Bose–Bose mixture on the body-centred cubic lattice at filling 1/4 + 1/4

Each site of the infinite body-centred cubic lattice holds any number of bosons a and b, with n = n_a + n_b. A site has 8 neighbours.
H = −Σ_⟨ij⟩ K_ij + Σ u_i, with K_ij = a_i†a_j + ¼b_i†b_j + h.c. and u = 15n_a(n_a − 1) + 15n_b(n_b − 1) + (15/2)n_a n_b.
Bound e, the lowest energy per site at mean density ⟨n_a⟩ = 1/4 and ⟨n_b⟩ = 1/4.

Bounds and percentage ranges are rounded outwards (lower ends down, upper ends up), and the tail's coefficients down. Gaps and other percentages come from the printed numbers.

Anderson's bound writes H as a sum of overlapping cluster Hamiltonians h, each at least its lowest level. A chemical potential handles the density: replacing u by v = u + 5n_a − n_b shifts e by 1. Each h conserves N = Σ n, so small N can be diagonalized (levels at or near the minimum are rounded down, to certified floors). For the tail of large N, h is bounded by a sum of one-site floors, since K_ij ≤ κ_i + κ_j with κ = n_a + ¼n_b, and minimizing over the composition gives u ≥ (75/8)n² − 15n.
A bond has h = −K₁₂ + (1/8)(v₁ + v₂). On |a, b⟩, |ab, 0⟩ (symmetrized) it is [1/2, −5/4; −5/4, 23/16]. For N = 0…3 the lowest levels, with their (N_a, N_b), are 0, −0.3751 (1, 0), −0.366 (1, 1), 0.244 (1, 2). For whole n the floor is 1.1718n² − 2.25n ≥ 2n − 3.8128 on each end, so h ≥ 2N − 7.6256, which is at least 0.3744 from N = 4 on. So e ≥ −1 + 4 × (−0.3751) ≥ −2.501.

Trial states bound e from above. The best Gutzwiller product of one-site states that was found has probabilities P(0), P(1), … ≈ 0.530, 0.440, 0.030, <0.001, … with |⟨a⟩| = 0.46 and |⟨b⟩| = 0.43. From its unrounded amplitudes, on-site energy 0.3259 and hopping −2.0558 give e ≤ −1.729. Products of clusters of 2 sites, holding 1/8 of the bonds, give −1.733. Those of 3 sites, holding 1/6 of the bonds, give −1.735.

In the table, a cluster's bonds first have equal weights within a class, each with its share of its ends. Then each u, n_a, n_b and bond gets its own weight. The chemical potential is optimized for every entry. Sectors up to the listed N are certified one by one, on symmetric states, which hold the lowest level by Perron–Frobenius. Gaps from the reweighted bounds to −1.735 are relative to T = 2.06, the size of the hopping energy in the cluster product.
clusters | sites | N ≤ | states in the largest sector | e ≥ (equal) | e ≥ (reweighted) | gap | seconds
bonds | 2 | 18 | 50 | −2.501 | −2.501 | 37% | 0.5
pairs of adjacent bonds | 3 | 7 | 78 | −2.218 | −2.215 | 23% | 0.3
4-rings | 4, 4 | 8 | 177 | −2.194 | −2.194 | 22% | 0.6

For the 4-rings, leaving the weights of n, of u or of the bonds unoptimized gives −2.194, −2.194 or −2.194. With all weights free, also making equivalent sites agree on every P(n) up to n = 4 adds nothing visible. Thus −2.194 ≤ e ≤ −1.735, and the Gutzwiller bound is too high by 0.29% to 23% of T.

With the hopping scaled by s, using reweighted 4-rings:
s | e ≥ | Gutzwiller e ≤
1/4 | −0.486 | −0.348
1/2 | −1.029 | −0.762
3/4 | −1.603 | −1.229
5/4 | −2.794 | −2.254
3/2 | −3.401 | −2.794
2 | −4.626 | −3.909
As e is concave in s, the true hopping energy at s = 1 is at least (−4.626 + 1.735)/1 = −2.891 and at most (−1.735 + 0.486)/0.75 < −1.665.